Temple's bound by hand for the lowest S level of charges −2, −1, +4 with masses 3, 1, 20

Particles 1, 2 and 3 have charges −2, −1, +4 and masses 3, 1, 20, and move in continuous space. With ħ = 1,
H = p₁²/6 + p₂²/2 + p₃²/40 − 8/r₁ − 4/r₂ + 2/r₁₂,
where r₁ and r₂ are measured from particle 3 and p₃ = −p₁ − p₂.
The S sector has L = 0 and even parity. Its continuum starts at E∞ = −83.47826086…, the 1s energy of the pair (1, 3), whose reduced mass is about 2.609. Enclose its lowest level E₁ with a single exponential, relative to the binding energy B = E∞ − E₁.

Bounds are rounded outwards (lower ones down, upper ones up). Gaps and the final percentages come from the printed numbers.

Removing the recoil. Particle 3's kinetic energy and a share of particle 1's attraction form a hydrogenic problem, so p₃²/40 − 1.04/r₁ ≥ −20 × 1.04²/2. That leaves an atom with a fixed centre:
H ≥ H′ = p₁²/6 + p₂²/2 − 6.96/r₁ − 4/r₂ + 2/r₁₂ − 10.816

The next level. Removing the positive term 2/r₁₂ lowers the first levels to −91.4784 (1s1s), −85.4784 (1s2s), −84.3672… (1s3s) and −83.9784 (1s4s). On 1s1s, 1s2s and 1s3s, r₁₂ has the matrix D ≈ [0.38384, −0.13787, −0.059963; −0.13787, 1.5023, −0.46214; −0.059963, −0.46214, 3.3760], and by Cauchy–Schwarz 1/r₁₂ is at least the operator that is D⁻¹ on them and 0 elsewhere (Bazley's projection). Adding 2D⁻¹ to their energies gives [−86.0428, 0.5518, 0.1721; 0.5518, −84.0326, 0.2077; 0.1721, 0.2077, −83.7433], with eigenvalues −86.190, −84.070 and −83.559. 1s4s and the higher states stay put, so, rounding down, E₂ ≥ −84.07. With no level in between, (H − E₁)(H + 84.07) ≥ 0, which is Temple's E₁ ≥ ⟨H⟩ − σ²/(−84.07 − ⟨H⟩) for a state with ⟨H⟩ < −84.07 and variance σ².

An uncorrelated function. Take φ = exp(−20.9r₁ − 0.6r₂), with θᵢ the angle at particle i:
Hφ/φ ≈ −83.911 + 7/(600r₁) − 3.37/r₂ + 2/r₁₂ − 0.627 cos θ₃.
Here ⟨1/r₁⟩ = 20.9, ⟨1/r₂⟩ = 0.6, ⟨1/r₁₂⟩ ≈ 0.5991 and ⟨cos θ₃⟩ = 0, so ⟨H⟩ ≈ −83.911 + 0.244 − 2.022 + 1.198 = −84.491, which rounds up to −84.49. Also ⟨1/r₁₂²⟩ ≈ 0.7133, ⟨1/r₁²⟩ = 873.62, ⟨1/(r₁r₁₂)⟩ ≈ 12.53, ⟨1/r₂²⟩ = 0.72, ⟨1/(r₂r₁₂)⟩ ≈ 0.6901, ⟨cos² θ₃⟩ = 1/3 and ⟨cos θ₃/r₁₂⟩ ≈ 0.01582. The covariances of 1/r₁, 1/r₂, 1/r₁₂ and cos θ₃ are
[437, 0, 0.00881, 0; 0, 0.360, 0.331, 0; 0.00881, 0.331, 0.354, 0.0158; 0, 0, 0.0158, 0.333].
Weighted by the coefficients in Hφ/φ, the diagonal gives 0.06 + 4.09 + 1.42 + 0.13 and the cross terms −4.50, so σ² ≈ 1.20. Subtracting 1.20/0.42 gives −87.35 ≤ E₁ ≤ −84.49.

A correlated function. Take φ = exp(−20.9r₁ − 0.6r₂ − 0.05r₁₂):
Hφ/φ ≈ −83.9126 + 7/(600r₁) − 3.37/r₂ + 31/(15r₁₂) − (209/600) cos θ₁ − 0.03 cos θ₂ − 0.627 cos θ₃.
Here ⟨1/r₁⟩ ≈ 20.90, ⟨1/r₂⟩ ≈ 0.6499, ⟨1/r₁₂⟩ ≈ 0.6489, ⟨cos θ₁⟩ ≈ 0.02866, ⟨cos θ₂⟩ ≈ 0.9982 and ⟨cos θ₃⟩ ≈ 0.002388, so ⟨H⟩ ≈ −83.9126 + 0.2438 − 2.1902 + 1.3411 − 0.0100 − 0.0299 − 0.0015 = −84.5593, which rounds up to −84.559. The covariances of 1/r₁, 1/r₂, 1/r₁₂, cos θ₁, cos θ₂ and cos θ₃ are
[436.8, 9.220e-4, 0.01106, −0.1994, 0.01844, −0.01661; 9.220e-4, 0.4219, 0.3854, 0.01844, −0.004604, −1.101e-5; 0.01106, 0.3854, 0.4157, −1.304e-4, −0.004542, 0.01844; −0.1994, 0.01844, −1.304e-4, 0.3332, −2.173e-4, −0.3323; 0.01844, −0.004604, −0.004542, −2.173e-4, 1.888e-4, −2.203e-4; −0.01661, −1.101e-5, 0.01844, −0.3323, −2.203e-4, 0.3334].
Weighted by the coefficients in Hφ/φ, the diagonal gives 0.06 + 4.79 + 1.78 + 0.04 + 0.0000002 + 0.13 and the cross terms −5.52, so σ² ≈ 1.28. Subtracting 1.28/0.489 gives −87.18 ≤ E₁ ≤ −84.559.

For scale, a separate calculation with 111 Hylleraas terms gives −85.4543 ≤ E₁ ≤ −85.4531, whose upper end gives B ≈ 1.97. These are several choices of exp(−αr₁ − βr₂ + γr₁₂), some tuned on a coarse grid:
choice | α, β, γ | E₁ ≤ | σ² | E₁ ≥ | gap/B
hydrogenic | 20.8695…, 3.8095…, 0 | −83.81 | 44.8 | none, as ⟨H⟩ > −84.07 | –
tuned for ⟨H⟩ at γ = 0 | 20.9, 2, 0 | −85.436 | 6.17 | −89.96 | 2.3
tuned for Temple at γ = 0 | 20.9, 0.6, 0 | −84.49 | 1.20 | −87.35 | 1.5
tuned for ⟨H⟩ | 20.9, 2, 0 | −85.436 | 6.17 | −89.96 | 2.3
tuned for Temple | 20.9, 0.6, −0.05 | −84.559 | 1.28 | −87.18 | 1.3
exact cusps | 20.8695…, 3.8095…, 1.5 | −84.843 | 66.5 | −170.9 | 44

One more term, ψ = (1 + t f) exp(−20.9r₁ − 0.6r₂ − 0.05r₁₂), with t chosen for the lower bound:
f | t | E₁ ≤ | σ² | E₁ ≥ | gap/B
(r₁ − r₂)² | −0.0045 | −84.585 | 1.294 | −87.10 | 1.3
r₁r₂ | 0.01 | −84.558 | 1.234 | −87.09 | 1.3
r₁ | 0.031 | −84.559 | 1.22 | −87.06 | 1.3
The table leaves out f = r₁₂, r₁₂², r₁r₂ cos θ₃, r₂, r₂² and (r₁₂ − r₂), each of which removes under 3% of the lower bound's error. For f = r₁, in Lehmann's form, E₁ ≥ −84.07 + ‖(H + 84.07)ψ‖²/⟨ψ|H + 84.07|ψ⟩ ≈ −84.07 − (1.521 − 3.741t + 63.92t²)/(0.4892 + 0.08261t − 0.1874t²), which at t = 0.031 is at least −87.06.

Measured from −85.4531, that function's upper bound is 45% of B higher and its lower bound 82% lower, against 310% without repulsion. Bazley's small matrix itself gives E₁ ≥ −86.19, which is 37% lower, and so beats every Temple bound from these one- and two-term functions.